Is there a gap in a qutrit chain with the move 021 ↔ 201?

Each site of an infinite chain has the states |0⟩, |1⟩, |2⟩, and H = Σhᵢ, where hᵢ acts on 3 consecutive sites as P₁ + P₂, with orthogonal projectors on
P₁: 3|021⟩ − |201⟩
P₂: the span of |110⟩, |202⟩
Bound Δ, the infimum of the positive spectrum over all finite defects and domain walls between zero-energy states.

All bounds are rounded outwards (lower ones down, upper ones up). The percentage width comes from the printed bounds.

The moves conserve the counts N(1) and N(2). Up to period 3, the repeating patterns on which no term acts are 0, 1, 2, 01, 12, 001, 002, 112 and 122.

Upper bounds. H maps a finite defect in such patterns only to other shapes and positions of it, and any positive level among these is at least Δ. A search of thousands of defects for low levels gave these examples:
- …222 011 000… and …222 0211 000… form a closed class, which stays in place. On it 10H = [[11,−3], [−3,29]]. Here the lowest level is (20 − 3√10)/10 ≤ 1.052.
- …111 000… cannot move. On it H = 1.
- …222 0 111… and …222 02 111… form a closed class, which stays in place. On it 10H = [[1,−3], [−3,19]]. Here the lowest level is (10 − 3√10)/10 ≤ 0.0513168.

On 4 sites, h₁+h₂ splits the strings on which it acts into connected classes:
0021 0201 (and 4 more with this spectrum): [[9,−3], [−3,1]]/10, eigenvalues 0, 1
0110 (and 10 more with this spectrum): 1
2021 2201: [[19,−3], [−3,1]]/10, characteristic polynomial 10x² − 20x + 1, eigenvalues (10 − 3√10)/10, (10 + 3√10)/10

On 5 sites, h₁+h₂+h₃ has these classes:
00021 00201 (and 17 more with this spectrum): [[9,−3], [−3,1]]/10, eigenvalues 0, 1
00110 (and 41 more with this spectrum): 1
02021 02201 (and 6 more with this spectrum): [[19,−3], [−3,1]]/10, characteristic polynomial 10x² − 20x + 1, eigenvalues (10 − 3√10)/10, (10 + 3√10)/10
02110 20110: [[19,−3], [−3,11]]/10, eigenvalues 1, 2
20021 20201: [[9,−3], [−3,11]]/10, characteristic polynomial 10x² − 20x + 9, eigenvalues (10 − √10)/10, (10 + √10)/10
20202: 2

Lower bounds. Let εₘ be the least nonzero level of m consecutive terms with open ends. Terms more than 2 apart commute, so their products are ≥ 0, and ‖h‖ ≤ 1. Squaring the block and adding its translates, as Knabe did, then gives Δ ≥ (mεₘ − 2²)/(m − 2), which no length below makes positive. More flexibly, a semidefinite program makes Σᵢⱼhᵢhⱼ/(m − |i − j|) − γΣhᵢ/m + Y⊗1 − 1⊗Y ≥ 0 on the block, where Y acts on the excited states of m − 1 terms, within each class of strings that they connect. Over all translates Y cancels and only distant products are missing, so H² ≥ γH and Δ ≥ γ.
m | largest matrix | εₘ ≥ | in the class of | unknowns in Y | γ | seconds
3 | 2 | 0.0513 | 02021 | 19 | 0.0513166 | 0.2
4 | 4 | 0.0513 | 002021 | – | not run | 0.03
5 | 4 | 0.0513 | 0002021 | – | not run | 0.06

What mattered at m = 3. Each version of that inequality is limited by a worst block state (uncertified), whose products at distance 0, 1, … add up to about the best γ, in units of its energy. With Y = 0 it has 50, ≈0, 50% of its energy on successive terms, whereas Y forces equal shares.
version | % of its energy in the leading parts of h | products by distance | γ
Y = 0 | P₁: 50, P₂: 50 | 1.000, ≈0, −2.846 | none
full | P₁: 50, P₂: 50 | 1.0000, −0.4203, −0.5284 | 0.0513166

So 0.0513166 ≤ Δ ≤ 0.0513168, a width of under 0.001% of the upper bound.